Weighted clusters for the spin-3/2 Heisenberg model on a modulated body-centred cubic lattice, J = (0.2, 1)

Spins 3/2 sit on an infinite body-centred cubic lattice with a periodic pattern of couplings. Its 3D cell has two sites (A1, A2), and A2(1,1,0) is A2 shifted by (1,1,0) cells. Each cell's eight bonds form two symmetry classes:
class 1, J₁ = 0.2: A1–A2, A1–A2(1,1,0), A1–A2(1,0,−1), A1–A2(0,1,−1) (making separate nets)
class 2, J₂ = 1: A1–A2(1,0,0), A1–A2(0,1,0), A1–A2(0,0,−1), A1–A2(1,1,−1) (making separate nets)
H = Σ J Sᵢ·Sⱼ counts each bond once, with ħ = 1. Bound the ground-state energy per site, e.

Bounds are rounded outwards (lower ones down, upper ones up), and a tiny safety margin can shift even round values. Gaps and percentages come from the printed numbers.

Let c₁, c₂ be the means of ⟨S·S⟩ over each class. Then e = 0.4 c₁ + 2c₂. Adding angular momenta shows 4c₂ ≥ −21/2 on a four-arm star (A1, A2(1,0,0), A2(0,1,0), A2(0,0,−1), A2(1,1,−1)) and 4c₁ + 4c₂ ≥ −39/2 on an eight-arm star. Multiplying by 0.4 and 0.1 and summing gives e ≥ −6.1500.

Any state bounds e from above. These repeat a unit along the given cell vectors, perhaps with commuting or disjoint gates on top, so that interval arithmetic can evaluate them on the infinite lattice.
optimized unit | repeated by | e ≤
two unentangled spins | (1,0,0) (0,1,0) (0,0,1) | −5.4 + 10⁻⁶
two spins with 8 commuting gates exp(−iθSᶻSᶻ), one a bond, in local axes | (1,0,0) (0,1,0) (0,0,1) | −5.7371
one 8-site cluster | (1,0,0) (0,2,−2) (0,1,1) | −5.5712
one 8-site cluster joined by four 2-site gates | (1,0,0) (0,2,−2) (0,1,1) | −5.6601

For Anderson's cluster bound, spread one cell's total couplings, 0.8 for c₁ and 4 for c₂, over the matching terms in a cluster, to make an operator W. Averaged over its symmetry copies, ⟨W⟩ = 2e in the ground state, so e ≥ λ/2 for its lowest eigenvalue λ. The weights can be tuned, and other terms added with weights that cancel over equivalent places, since neither changes that average. These are five of 23 clusters tried with tuned weights, each the best trade-off of bound and simplicity in its size range, except IV, picked as a weaker contrast:
I, a square: A1, A2, A1(−1,0,0), A2(0,1,−1)
II, A1 with four of its eight neighbours: A1, A2, A2(1,0,0), A2(0,1,0), A2(0,0,−1)
III, A1 with five of its eight neighbours: A1, A2, A2(1,1,−1), A2(1,0,0), A2(0,1,0), A2(0,0,−1)
IV, a class-2 bond with two of its 14 neighbours and two further sites: A1, A2(1,0,0), A2(0,1,−1), A1(1,−1,1), A1(−1,1,−1), A2(2,−1,1)
V, A1 with five of its eight neighbours and one further site: A1, A2, A2(1,1,−1), A2(1,0,0), A2(0,1,0), A2(0,0,−1), A1(−1,−1,1)

The table has certified lower bounds on e, with the number of free weights in brackets. The gap is from a row's best bound to the best trial state's energy, relative to that energy's magnitude, 5.7371.
cluster | sites | bonds by class | equal weights | tuned weights | added pair terms | added four-site terms | gap | seconds
I | 4 | 2+2 | −7.2001 | none free | none free | none free | 26% | <0.1
II | 5 | 1+3 | −6.3307 | none free | none free | none free | 10% | <0.1
III | 6 | 1+4 | −6.1247 | −6.1247 (1) | −6.1247 (4) | −6.1247 (6) | 6.8% | 0.2
IV | 6 | 2+3 | −7.7850 | −7.7387 (1) | −7.7387 (4) | none free | 35% | 0.3
V | 7 | 1+5 | −6.3134 | −6.1247 (2) | −6.1247 (8) | not run | 6.8% | 2
The 5 sites of II beat the 6 of IV by 1.408.

Number the sites of III from 1 to 6. Equal weights put 0.8 for c₁ on 1–2; 1 for c₂ on 1–3, 1–4, 1–5, 1–6. For total Sᶻ = 4, 5, 6, 7, 8, W's lowest levels are −12.2493, −12.2493, −12.2493, −5.5340, 2.1483, and no other sector goes below the least of them. Interval Cholesky factorization proves W ≥ −12.2493, so e ≥ −6.1247.

So −6.1247 ≤ e ≤ −5.7371, which is 0.3371 to 0.7247 below the unentangled state's −5.4. Quantum Monte Carlo on 1024 sites at temperature 1/20 gives an uncertified −5.7791 ± 0.0010, 89% of the way from the lower bound to the upper.
uncertified mean | optimum of cluster III | best trial state | difference × coefficient in e
c₁ | −2.4547 | −2.1690 | 0.1143
c₂ | −2.5714 | −2.4348 | 0.2732
The last column adds up to 0.3875, which differs from cluster III's gap of 0.3876 owing to rounding.

Retuning cluster III, without added terms, at other values of J₁ gives these bounds, beside its uncertified means:
J₁ | e ≥ | c₁ | c₂
−0.4 | −7.0501 | 2.25 | −2.62
−0.2 | −6.1501 | 2.25 | −2.62
0 | −5.2501 | 0.34 | −2.62
0.4 | −7.1742 | −2.76 | −2.48
0.6 | −8.3187 | −2.95 | −2.39
1 | −10.7703 | −3.16 | −2.22
Used as a trial state at another J₁, the original ground state has energy e + (2c₁)(J₁ − 0.2), which can't be below that row's bound. Since e ≤ −5.7371, J₁ = 1 gives c₁ ≥ (−10.7703 + 5.7371)/1.6 ≥ −3.146 and J₁ = 0 gives c₁ ≤ (−5.2501 + 5.7371)/(−0.4) ≤ −1.217.